Ising ring of five spins with a mode that stretches one bond and shortens another

With Pauli matrices X, Y, Z, and no cut-off on the quanta, whose energy is the unit,
H = h + a†a + gV(a + a†), g = 0.6,
h = X₁ + X₂ + X₃ + X₄ + X₅ + 0.25(Z₁Z₂ + Z₁Z₅ + Z₂Z₃ + Z₃Z₄ + Z₄Z₅),
V = Z₁Z₅ − Z₂Z₃.
Enclose the lowest energy E.

Bounds are rounded outwards (lower ones down, upper ones up). Gaps come from the printed numbers.

h has the lowest level −5.078. With |A|² = A†A, dropping |a + gV|² leaves h − 0.36V² ≥ −5.856, where
V² = 2 − 2Z₁Z₂Z₃Z₅.
The bound ignores the commutators
C = [h, V] = −2i(Y₁Z₅ + Z₁Y₅ − Y₂Z₃ − Z₂Y₃),
D = [V, C] = −4(X₁ + X₂ + X₃ + X₅),
C†C = 16 + 8(X₁X₅ + X₂X₃) − 8(Y₁Y₂Z₃Z₅ + Y₁Z₂Y₃Z₅ + Z₁Y₂Z₃Y₅ + Z₁Z₂Y₃Y₅).

Eigenstates have ⟨[H, Va]⟩ = ⟨(C − V)a − gV²⟩ = 0. Adding cg times this and its adjoint turns the square into |a + g(1 − c)V − gcC|², and leaves h − g²[(1 + c²)V² − c(1 − c)D + c²C†C]. Its lowest level, a lower bound on E for any c, is at least −5.616 at c = 0.05, −5.456 at 0.1, −5.376 at 0.15, −5.384 at 0.2 and −5.487 at 0.25 (near the best of eleven values tried, 8 ms in all). For c = 0.15 the operator is
h − 0.3681V² + 0.0459D − 0.0081C†C = −0.8658 + 0.8164(X₁ + X₂ + X₃ + X₅) + X₄ + 0.25(Z₁Z₂ + Z₁Z₅ + Z₂Z₃ + Z₃Z₄ + Z₄Z₅) − 0.0648(X₁X₅ + X₂X₃) + 0.0648(Y₁Y₂Z₃Z₅ + Y₁Z₂Y₃Z₅ + Z₁Y₂Z₃Y₅ + Z₁Z₂Y₃Y₅) + 0.7362Z₁Z₂Z₃Z₅.

The adiabatic bound works with the coordinate q = (a + a†)/2 instead. The zero-point energy of an oscillator of frequency κ gives a†a ≥ (1 − κ²)q² − (1 − κ)/2, and what is left can be minimized at each q. The lowest level of h + 1.2qV is concave in q, so it lies above its chords, and its slope is at most 2.4 in size. At q = 0, ±0.2, …, ±1.4 it is at least −5.079, −5.107, −5.192, −5.331, −5.517, −5.747, −6.013, −6.312. With κ = 0.55 the worst piece is −4.914 − 0.695q + 0.6975q² − 0.225, at q ≈ 0.498, so E ≥ −5.313. A finer and wider grid gives −5.306 at κ = 0.55, and a coherent state at q = 0 gives E ≤ −5.078.

Ritz gives −5.220 with 1 quantum, −5.2465 with 2 and −5.25420 with 4. From below, E ≥ x if every 32×32 pivot Fₙ = h + n − x − (n + 1)g²VFₙ₊₁⁻¹V is positive, where a completed square shows Fₙ ≥ n/2 for large n. With that and Ritz at 19 quanta, E is in [−5.2544706, −5.2544705] (40 ms). Relative to the shift from h's level (≈ 0.176) the gaps are 342% (square), 69% (commutator) and 29% (adiabatic).

uncertified means | h | V² | D | C†C
lowest level at c = 0 | −5.01 | 2.34 | 15.54 | 26.13
at c = 0.15 | −5.03 | 2.28 | 15.56 | 27.09
Ritz state, with ⟨a†a⟩ ≈ 0.089 | −4.90 | 2.17 | 15.03 | 31.44

As g varies, with the lower bounds on the left:
g | square | commutator (c) | adiabatic (κ) | E | coherent state
0.15 | −5.123 | −5.095 (0.15) | −5.094 (0.97) | [−5.088, −5.087] | −5.078
0.3 | −5.261 | −5.146 (0.15) | −5.129 (0.9) | [−5.116, −5.115] | −5.078
0.45 | −5.500 | −5.236 (0.15) | −5.204 (0.75) | [−5.168, −5.167] | −5.078
0.6 | −5.856 | −5.376 (0.15) | −5.306 (0.55) | [−5.255, −5.254] | −5.078
0.9 | −7.006 | −5.923 (0.15) | −6.051 (0.1) | [−5.747, −5.746] | −5.576
1.2 | −8.886 | −7.880 (0.1) | −8.105 (0.05) | [−7.645, −7.644] | −7.615